A Delsarte–Yudin test of a Reed–Solomon code of length 4 and dimension 3 over GF(5) as a ground state of 1/(r² + 1) on S¹⁵

N = 125 classical particles lie on the unit sphere in ℝ¹⁶, and r is the chord between two. The energy E sums 1/(r² + 1) over all 7750 pairs, and E₀ is its minimum. The candidate is the values of all polynomials of degree below 3 over GF(5) at 4 fixed points, with each symbol replaced by a vertex of a regular simplex in ℝ⁴ centred at 0 and the whole vector normalized.

Bounds are rounded outwards (lower ones down, upper ones up). Unlike other decimals, differences from a bound (also as percentages) use its printed value, and shares of the slack are rounded so that they add up.

Words that differ in w places have the inner product 1 − (5/16)w. Any 3 symbols determine a word, so inclusion–exclusion counts its partners as 24 at w = 2, 48 at w = 3, 52 at w = 4.

With t = x·y = 1 − r²/2, a pair has f(t) = 1/(3 − 2t). The zonal polynomials of S¹⁵ are P₁ = t, P₂ = (16t² − 1)/15, P₃ = (6t³ − t)/5, P₄ = (120t⁴ − 36t² + 1)/85, P₅ = (88t⁵ − 40t³ + 3t)/51, … Decimals are calculated from unrounded values, and then rounded.
t | partners n | f | P₂ | P₃ | P₄ | P₅
−1/4 | 52 | 2/7 | 0 | 1/32 | −5/544 | −9/2176
1/16 | 48 | 8/23 | −1/16 | −25/2048 | 83/8192 | 457/131072
3/8 | 24 | 4/9 | 1/12 | −3/256 | −173/8704 | −453/69632
So E/N = ½ Σ n f = 10196/483. The candidate's structure factors S_k = 1 + Σ n P_k are S₁ = 0, S₂ = 0, S₃ = 225/128, S₄ = 4625/8704, S₅ = 110875/139264, so it's a 2-design. Any configuration's S_k are sums of squares, and for h = Σ c_k P_k,
2E/N = 125c₀ − h(1) + Σ n (f − h) + Σ_(k≥1) c_k S_k.
A bound needs h ≤ f and c₁, c₂, … ≥ 0.

Interpolating f at its own −1/4, −1/4, 1/16, 1/16, 3/8, 3/8 gives Newton coefficients 2/7, 8/49, 128/1127, 2048/25921, 16384/233289, 0.0624271, and h = 240272/699867 + 0.2409994 P₁ + (36968/233289) P₂ + 0.1043223 P₃ + (34816/699867) P₄ + 0.03617934 P₅. It proves E₀/N ≥ 20.9904, and misses the candidate by (c₃S₃ + c₄S₄ + c₅S₅)/2 ≈ 0.119.

In an ideal 3-design, the 124 partners would have Σt = −1, Σt² = 109/16, Σt³ = −1. Gauss quadrature puts them at the roots of 576t² + 80t − 31, that is at −0.3116, 0.1727, with weights 46.29, 77.71. Let h touch f nearby. The divided differences of f at −1/3, −1/3, 1/5, 1/5 are
order 0: 3/11, 3/11, 5/13, 5/13
order 1: 18/121, 30/143, 50/169
order 2: 180/1573, 300/1859
order 3: 1800/20449
Newton's products expand as
t + 1/3 = 1/3 + P₁
(t + 1/3)² = 25/144 + (2/3) P₁ + (15/16) P₂
(t + 1/3)²(t − 1/5) = 1/144 + (13/90) P₁ + (7/16) P₂ + (5/6) P₃
So h = 2549/7436 + (34/143) P₁ + (11925/81796) P₂ + (1500/20449) P₃. The slack f − h = (1800/20449)(t + 1/3)²(t − 1/5)²/(3/2 − t) is nonnegative on [−1, 1). Hence E₀/N ≥ (125c₀ − h(1))/2 = (125 × 2549/7436 − 16353/20449)/2, and
21.0246 ≤ E₀/N ≤ 21.1098.

These bounds differ by 0.0852, which is 48% of the 0.179 saved over random positions. Of the slack, 2.2% comes from t = −1/4, 5.1% from t = 1/16, 16.9% from t = 3/8 and 75.8% from S₃. The candidate is not a ground state: numerical descent reaches a verified E/N ≤ 21.0306, which is below the candidate's E/N by 0.0791, or 93% of the gap. So 21.0246 ≤ E₀/N ≤ 21.0306.

Lower degrees give 20.55 (degree 1, contacts at −0.008) and 20.86 (degree 2, contacts at −1, 0.047).